Ising model on the triangles-in-kagome lattice, with J₁, J₁′, J₂′, J₃ and J₃′

The infinite triangles-in-kagome lattice has sites (2,0), (0,2), (2,2) of type A and (−1,−1), (2,−1), (1,1), (2,1), (−1,2), (1,2) of type B, repeated with periods (4,0) and (0,4), with metric R² = x² + xy + y². Each site has a spin σ = ±1, and H = Σ J σᵢσⱼ, counting each pair once, with couplings labelled by symmetry class.

class | R² | example | pairs per site
1 | 1 | (2,0) to (1,1), A–B | 4/3
1′ | 1 | (1,1) to (2,1), B–B | 2/3
2′ | 3 | (2,−1) to (1,1), B–B | 2/3
3 | 4 | (2,0) to (0,2), A–A | 2/3
3′ | 4 | (3,−1) to (1,1), B–B | 2/3

Bound the ground-state energy per site, E₀, for (J₁, J₁′, J₂′, J₃, J₃′) = (5, 4, 1, −1, 1), (−12, 9, 3, 1, 3), (3, 1, 1, 1, 1) and (−10, −8, 2, 9, 8).

With spatial averages C = ⟨σᵢσⱼ⟩, the energy per site is E = (4/3)J₁C₁ + (2/3)J₁′C₁′ + (2/3)J₂′C₂′ + (2/3)J₃C₃ + (2/3)J₃′C₃′. An inequality that holds in every state of a small cluster can be averaged over all the cluster's symmetry images. That makes it a linear constraint on these moments in any configuration, periodic or not. Below, a, b, c, … are the values on a cluster's sites, in order, and brackets give the classes of their pairs. Each step adds a constraint that the last optimum violates, and minimizes E again. The steps were picked from a wider search, with the final certificate known.

For (5, 4, 1, −1, 1), E = (20/3)C₁ + (8/3)C₁′ + (2/3)C₂′ − (2/3)C₃ + (2/3)C₃′. Term by term, E ≥ −34/3 at the moments (C₁, C₁′, C₂′, C₃, C₃′) = (−1, −1, −1, 1, −1).
On the equilateral triangle a (2,0), b (1,1), c (2,1) [ab, ac in class 1; bc in 1′], ⟨(a+b+c)²⟩ = 3 + 4C₁ + 2C₁′ ≥ 1, as the sum is odd, so L₁ = 1 + 2C₁ + C₁′ ≥ 0. It was −2 at the last optimum; now linear programming gives E ≥ −6 at (−1, 1, −1, 1, −1).
On the straight row a (3,−1), b (2,0), c (1,1) [ab, bc in 1; ac in 3′], (a+b+c)² ≥ 1 gives L₂ = 1 + 2C₁ + C₃′ ≥ 0. It was −2; now E ≥ −14/3 at (−1, 1, −1, 1, 1).
On (2,−1), (2,0), (1,1) [ab, bc in 1; ac in 2′], (a+b+c)² ≥ 1 gives L₃ = 1 + 2C₁ + C₂′ ≥ 0. It was −2, but (0, −1, −1, 1, −1) still reaches −14/3.
On (1,1), (2,1), (1,2) [all pairs in class 1′], (a+b+c)² ≥ 1 gives L₄ = 1 + 3C₁′ ≥ 0. It was −2; now E ≥ −38/9 at (−1/3, −1/3, −1/3, 1, −1/3).
On a (2,−1), b (3,−1), c (2,0), d (1,1), e (2,1) [ac, bc, cd, ce in 1; ab, de in 1′; ad, be in 2′; ae, bd in 3′], ⟨(a+b+c+d+e)²⟩ = 5 + 8C₁ + 4C₁′ + 4C₂′ + 4C₃′ ≥ 1, so L₅ = 1 + 2C₁ + C₁′ + C₂′ + C₃′ ≥ 0. It was −2/3; now E ≥ −4 at (−1/2, 0, 0, 1, 0).
The certificate is E + 4 = (7/3)L₁ + (1/3)L₂ + (1/3)L₃ + (1/3)L₅ + (2/3)(1 − C₃), in which no term is negative. From above, a search of periodic cells suggests σ = −1 only at (0,−2), (2,−2), (3,−2), (2,0), (2,1), (0,2), (2,2), (3,3), (2,4), with periods (4,0), (−4,8) (18-site cell). Per cell 18 of 24, 6 of 12, 6 of 12, 0 of 12 and 6 of 12 pairs are antiparallel, which matches the optimum, so E₀ = −4.
Relative to the ordering energy (a uniformly random configuration’s energy minus this one’s), 4, the gap went 183%, 50%, 17%, 17%, 5.6%, 0, and dropping one constraint reopens it to 72% (L₁), 17% (L₂), 17% (L₃) or 5.6% (L₅). For general couplings the multipliers are (J₁ + J₁′ − J₂′ − J₃′)/3 on L₁, (J₁ − J₁′ − J₂′ + J₃′)/3 on L₂, (J₁ − J₁′ + J₂′ − J₃′)/3 on L₃, (J₁′ + J₂′ + J₃′ − J₁)/3 on L₅ and −2J₃/3 on (1 − C₃). Varying J₃ alone, the proof holds for J₃ ≤ 0. Above 0 the structure is beaten by σ = −1 only at (2,−2), (3,−2), (3,−1), (2,0), (1,2), (3,2), (2,3), (3,3), (1,5), with periods (4,0), (−4,8) (18-site cell), with moments (−1/2, 0, 0, 0, 0).

For (−12, 9, 3, 1, 3), E = −16C₁ + 6C₁′ + 2C₂′ + (2/3)C₃ + 2C₃′. With L₁ to L₅, E ≥ −68/3 at (1, −1/3, −1, −1, −1).
On the sites of L₁, (b+c−a)² ≥ 1 gives L₆ = 1 − 2C₁ + C₁′ ≥ 0. It was −4/3; now E ≥ −44/3 at (1, 1, −1, −1, −1).
On the sites of L₂, (a−b+c)² ≥ 1 gives L₇ = 1 − 2C₁ + C₃′ ≥ 0. It was −2; now E ≥ −32/3 at (1, 1, −1, −1, 1).
On (2,0), (1,1), (0,2) [ab, bc in 1; ac in 3], (a−b+c)² ≥ 1 gives L₈ = 1 − 2C₁ + C₃ ≥ 0. It was −2; now E ≥ −92/9 at (1/3, −1/3, −1, −1/3, −1/3).
On the sites of L₃, (a−b+c)² ≥ 1 gives L₉ = 1 − 2C₁ + C₂′ ≥ 0. It was −2/3; now E ≥ −80/9 at (1/3, −1/3, −1/3, −1/3, −1/3).
On the sites of L₅, ⟨(a+b−c+d+e)²⟩ = 5 − 8C₁ + 4C₁′ + 4C₂′ + 4C₃′ ≥ 1, so L₁₀ = 1 − 2C₁ + C₁′ + C₂′ + C₃′ ≥ 0. It was −2/3; now E ≥ −8 at (1/2, 0, 0, 0, 0).
The certificate is E + 8 = (14/3)L₆ + (2/3)L₇ + (2/3)L₈ + (2/3)L₉ + (4/3)L₁₀. Take σ = −1 only at (2,−1), (3,−1), (2,0), (2,1), (1,2), (2,2), (2,3), with periods (4,0), (−4,8) (18-site cell). Per cell 6 of 24, 6 of 12, 6 of 12, 6 of 12 and 6 of 12 pairs are antiparallel, which matches the optimum, so E₀ = −8.
Relative to the ordering energy, 8, the gap went 183%, 83%, 33%, 28%, 11%, 0, and dropping one constraint reopens it to 67% (L₆), 17% (L₇), 8.3% (L₈), 17% (L₉) or 11% (L₁₀). The simpler choice of σ = +1 only at (1,2), (2,2), (2,3), with periods (4,0), (0,4) (9-site cell) has moments (1/3, −1/3, 1/3, −1/3, −1/3), so the certificate's nonzero term is L₉ = 2/3, and it lies (2/3)·(2/3) = 4/9 above the lower bound.

For (3, 1, 1, 1, 1), E = 4C₁ + (2/3)C₁′ + (2/3)C₂′ + (2/3)C₃ + (2/3)C₃′. With L₁ to L₁₀, E ≥ −8/3 at (−1, 1, 1, −1, 1).
On the sites of L₈, (a+b+c)² ≥ 1 gives L₁₁ = 1 + 2C₁ + C₃ ≥ 0. It was −2; now E ≥ −2 at (−1/2, 0, 0, 0, 0).
The certificate is E + 2 = (1/3)L₁ + (1/3)L₂ + (1/3)L₃ + (1/3)L₅ + (2/3)L₁₁. Take σ = −1 only at (2,−2), (3,−2), (3,−1), (2,0), (1,2), (3,2), (2,3), (3,3), (1,5), with periods (4,0), (−4,8) (18-site cell). Per cell 18 of 24, 6 of 12, 6 of 12, 6 of 12 and 6 of 12 pairs are antiparallel, which matches the optimum, so E₀ = −2.
Relative to the ordering energy, 2, the gap went 33%, 0, and dropping one constraint reopens it to 11% (L₁), 33% (L₂), 33% (L₃), 11% (L₅) or 33% (L₁₁). For general couplings the multipliers are (J₁ + J₁′ − J₂′ − J₃ − J₃′)/3 on L₁, (J₁ − J₁′ − J₂′ − J₃ + J₃′)/3 on L₂, (J₁ − J₁′ + J₂′ − J₃ − J₃′)/3 on L₃, (J₁′ + J₂′ + J₃ + J₃′ − J₁)/3 on L₅ and 2J₃/3 on L₁₁. Varying J₃′ alone, the proof holds for 0 ≤ J₃′ ≤ 2. Below 0 the structure is beaten by σ = −1 on type A and σ = +1 on type B, with moments (−1, 1, 1, 1, 1). Above 2 it is beaten by σ = +1 only where 2x + y ≡ 2, 3 mod 4 (9-site cell), with moments (−1/3, −1/3, 1/3, −1/3, −1/3).

For (−10, −8, 2, 9, 8), E = −(40/3)C₁ − (16/3)C₁′ + (4/3)C₂′ + 6C₃ + (16/3)C₃′. With L₁ to L₁₁, E ≥ −18 at (0, 1, −1, −1, −1).
On (2,0), (0,2), (2,2) [all pairs in class 3], (a+b+c)² ≥ 1 gives L₁₂ = 1 + 3C₃ ≥ 0. It was −2; now E ≥ −14 at (1/3, 1, −1/3, −1/3, −1/3).
The certificate is E + 14 = (16/3)L₇ + (4/3)L₉ + 2L₁₂ + (16/3)(1 − C₁′). Take σ = −1 only at (2,0), (3,2), (2,3), (3,3), with periods (4,0), (0,4) (9-site cell). Per cell 6 of 12, 0 of 6, 6 of 6, 4 of 6 and 6 of 6 pairs are antiparallel, and the moments are (0, 1, −1, −1/3, −1), so E₀ = −14.
Relative to the ordering energy, 14, the gap went 29%, 0, and dropping one constraint reopens it to 25% (L₇), 6.3% (L₉) or 29% (L₁₂). In this structure (0,2) and its periodic copies can each change at no cost, and no two share a term, so the residual entropy is at least (1/9) ln 2 per site.

The searches whose results were kept took 0.5 s.